Bottom of the lowest band, from local energies, in a simple cubic lattice with space group Pm3̄n

A particle in the infinite continuum has H = −∇² + V, where

V = −0.3 C₁ − 0.4 C₂
C₁ = cos(x + y) + cos(x − y) + cyclic
C₂ = cos 2x cos y − cos 2x cos z + cyclic

Lengths are in units of a/2π and energies of (2πħ/a)²/2m, for a cube of side a. Reciprocal vectors G = (h, j, l) have integer entries, and |G|² = h² + j² + l². Bound the least energy E₀, which is measured from V's mean. “+ cyclic” adds the two images, under x → y → z → x, of all the terms before it in its sum.

Bounds are rounded outwards (lower ones down, upper ones up). Percentages come from the printed numbers.

Term by term V ≥ −(0.3×6 + 0.4×6) = −4.2, and subdividing the cell proves V ≥ v = −1.81. To improve on E₀ ≥ −1.81, write H = (∇ + ∇S)†·(∇ + ∇S) + ε, with S real and periodic. Here ε = V + ∇²S − |∇S|² is the local energy of exp(−S). The first term is nonnegative and annihilates exp(−S), so min ε ≤ E₀ ≤ max ε (Barta).

Build S from C₁ and C₂. Each symmetrized wave C below has −∇²C = tC, so its coefficient in ∇Cᵢ·∇Cⱼ is that in CᵢCⱼ times (tᵢ + tⱼ − t)/2.

wave | t | size at most
C₁ | 2 | 6
C₂ | 5 | 6
C₃ = cos 2x + cos 2y + cos 2z | 4 | 3
C₄ = cos 2x cos y cos z + cyclic | 6 | 3
C₅ = cos(2x + 2y) + cos(2x − 2y) + cyclic | 8 | 6
C₆ = cos 3x cos y + cos 3x cos z + cyclic | 10 | 6
C₇ = cos 2x cos 2y cos 2z | 12 | 1
C₈ = cos 3x cos 2y − cos 3x cos 2z + cyclic | 13 | 6
C₉ = cos 3x cos 2y cos z + cos 3x cos y cos 2z + cyclic | 14 | 6
C₁₀ = cos 4x + cos 4y + cos 4z | 16 | 3
C₁₁ = cos 4x cos y cos z + cyclic | 18 | 3
C₁₂ = cos(3x + 3y) + cos(3x − 3y) + cyclic | 18 | 6
C₁₃ = cos 4x cos 2y + cos 4x cos 2z + cyclic | 20 | 6

C₁² = 3 + 2 C₁ + 2 C₃ + 4 C₄ + (1/2) C₅, so |∇C₁|² = 6 + 2 C₁ − 4 C₄ − C₅
C₁C₂ = −(3/2) C₂ + (1/2) C₈, so ∇C₁·∇C₂ = −(3/2) C₂ − (3/2) C₈
C₂² = 3/2 − (3/4) C₁ + (1/2) C₃ + 2 C₄ − (1/2) C₅ − (1/2) C₆ − 3 C₇ + C₉ + (1/2) C₁₀ − C₁₁ − (1/4) C₁₂ + (1/4) C₁₃, so |∇C₂|² = 15/2 − 3 C₁ + (3/2) C₃ + 4 C₄ − (1/2) C₅ + 3 C₇ − 2 C₉ − (3/2) C₁₀ + 4 C₁₁ + C₁₂ − (5/4) C₁₃

For S = s₁C₁ + s₂C₂, ε has mean −6 s₁² − 7.5 s₂², and its terms include C₁ times −0.3 − 2 s₁ − 2 s₁² + 3 s₂² and C₂ times −0.4 − 5 s₂ + 3 s₁s₂.

The coefficients −0.15 and −0.08 would make ∇²S cancel V. Tuned for a term-by-term estimate, S = −0.16 C₁ − 0.073 C₂ gives
ε = −0.1935675 − 0.015213 C₁ + 0.00004 C₂ − 0.0079935 C₃ + 0.081084 C₄ + 0.0282645 C₅ − 0.015987 C₇ + 0.03504 C₈ + 0.010658 C₉ + 0.0079935 C₁₀ − 0.021316 C₁₁ − 0.005329 C₁₂ + 0.00666125 C₁₃.
The waves add up to at most 0.9784 in size, so E₀ ≥ −1.172.

Tuned for the true minimum, S = −0.14 C₁ − 0.06 C₂ gives
ε = −0.1446 − 0.0484 C₁ − 0.0748 C₂ − 0.0054 C₃ + 0.064 C₄ + 0.0214 C₅ − 0.0108 C₇ + 0.0252 C₈ + 0.0072 C₉ + 0.0054 C₁₀ − 0.0144 C₁₁ − 0.0036 C₁₂ + 0.0045 C₁₃.
At (0, π/2, π), ε ≈ −0.360, and subdivision proves −0.361 ≤ ε ≤ 0.45 everywhere.

Since min ε is concave in S, it can be maximized numerically, and then proved by subdivision. The listed waves join S in order of their terms' sizes in the last ε above. The shortfall is measured from the upper end of −0.20154 ≤ E₀ ≤ −0.20153, which Ritz's method and a Schur complement give in 737 fully symmetric functions (the ground state is positive, so it has that symmetry).

waves in S | rounded coefficients of C₁, C₂ | E₀ ≥ | relative shortfall | time
C₁ and C₂ | −0.14, −0.060 | −0.361 | 79% | 0.2 s
+ C₄, C₈ | −0.15, −0.070 | −0.263 | 31% | 0.5 s
+ C₅, C₉, C₁₁ | −0.16, −0.070 | −0.241 | 20% | 0.6 s
+ C₃, C₆, C₇, C₁₀, C₁₂, C₁₃ | −0.16, −0.071 | −0.2114 | 4.9% | 0.7 s

The dual of the first row minimizes the energy over densities subject only to the uncertainty relation ⟨−∇²⟩ ≥ ⟨C₁⟩²/⟨6 + 2 C₁ − 4 C₄ − C₅⟩ and those for other mixtures of C₁ and C₂. These means are uncertified:

mean of | relaxed density | ground state
C₁ | 2.1 | 1.3
C₂ | 0.08 | 0.11
−∇² | 0.32 | 0.22

Second-order perturbation theory gives −0.3²×3/2 − 0.4²×(3/2)/5 ≈ −0.1830, which is provably too high, by about 9.2% of |E₀|.